C–D stretches of the methyl anion, deuterated, with 2 quanta

In the methyl anion (SMILES [CH3-]), take 3 C–D bonds that share their C atom (with D in place of H), and no other motion. With Δrᵢ a bond's extension and Morse parameters a = 2.04 Å⁻¹, let xᵢ = aᵢΔrᵢ ∈ ℝ, pᵢ = −i∂/∂xᵢ and yᵢ = 1 − exp(−xᵢ). Masses, angles and B3LYP/def2-TZVPPD force constants, rounded, give in cm⁻¹

H = 40.7(p₁² + p₂² + p₃²) − 3(p₁p₂ + p₁p₃ + p₂p₃) + 27600(y₁² + y₂² + y₃²) + 450(y₁y₂ + y₁y₃ + y₂y₃).

With eigenvalues E₀ ≤ E₁ ≤ … counted by multiplicity, enclose the cluster E₄ to E₉, in which the bonds share 2 quanta. All claims are about this model, not about experiment.

Bounds, including derived ones and the highest Ritz value, are rounded outwards (lower ones down, upper ones up), and the fraction paid for each cross term is rounded up. Percentages come from the printed numbers.

Uncoupled, the Morse levels are 2119.736(v + ½) − 40.7(v + ½)². In products of those states the cluster's diagonal energies are 7146.2 for |200⟩, |020⟩, |002⟩; 7228.2 for |110⟩, |101⟩, |011⟩. Moving one quantum gives elements such as ⟨200|H|110⟩ = −39.3 and ⟨110|H|101⟩ = −28.7; for harmonic bonds 1 and 2 with a single quantum it would be −1.5·26.04 + 225/26.04 = −30.4, where 26.04 is √(27600/40.7). The eigenvalues of this block are the usual local-mode estimate, and are not bounds.

To count levels, pay for each cross term out of its two squares (2|ab| ≤ a² + b²). That leaves 0.926 of the pᵢ² terms and 0.982 of the yᵢ² terms, so H is at least a sum of Morse oscillators with levels 2021.357(v + ½) − 37.6882(v + ½)². It gives E₄ ≥ 6820.3, which is 252 too low. But it has just 10 states with at most 2 quanta, and the lowest of the others, |003⟩, proves E₁₀ ≥ 8615.5.

That is 1346 above the highest Ritz value in those 10 products, 7269.56, so Temple's inequality, with that Ritz vector's variance, gives E₉ ≥ 7261.38. For the other levels it would divide by spacings inside the cluster. Lehmann's method needs only the outer gap: if (H − λ)(H − 8615.5) is negative on a j-dimensional space, then E_(10−j) > λ. The table gives the distance between Lehmann's and Ritz's bounds before rounding, for three levels and for the widest in the cluster, which is also given relative to the cluster's spread of 195.

quanta in the basis | functions | E₀ | E₄ | E₉ | widest | widest/spread | time
≤ 2 | 10 | 0.096 | 16 | 8.2 | 16 | 8.2% | 70 ms
≤ 4 | 35 | 0.00079 | 2.2 | 0.94 | 2.2 | 1.1% | 80 ms
≤ 6 | 84 | 1.2×10⁻⁵ | 0.021 | 0.015 | 0.021 | 0.011% | 200 ms
≤ 8 | 165 | 5.4×10⁻⁷ | 0.00056 | 0.00035 | 0.00056 | 0.00029% | 500 ms

The best enclosures are 3147.97498 ≤ E₀ ≤ 3147.97499 and the following. The last column is the Ritz state's weight on products with all quanta in one bond, uncertified.

level | enclosure | block's eigenvalue | which is | weight
E₄ | [7071.94549, 7071.94606] | 7077.67 | too high | 0.58
E₅, E₆ | [7130.53815, 7130.53864] | 7134.63 | too high | 0.90
E₇ | [7234.41351, 7234.41399] | 7237.21 | too high | 0.42
E₈, E₉ | [7266.82127, 7266.82164] | 7269.55 | too high | 0.10

The same calculation encloses the lower clusters. The lowest 3 levels of a cluster span [87.726, 87.727] with 1 quantum and [58.592, 58.594] with 2. So for these C–D bonds the span provably shrinks from 1 to 2 quanta.

Gaps and ratios use the printed bounds unless stated. Intermediate decimals and uncertified values are each rounded from full precision.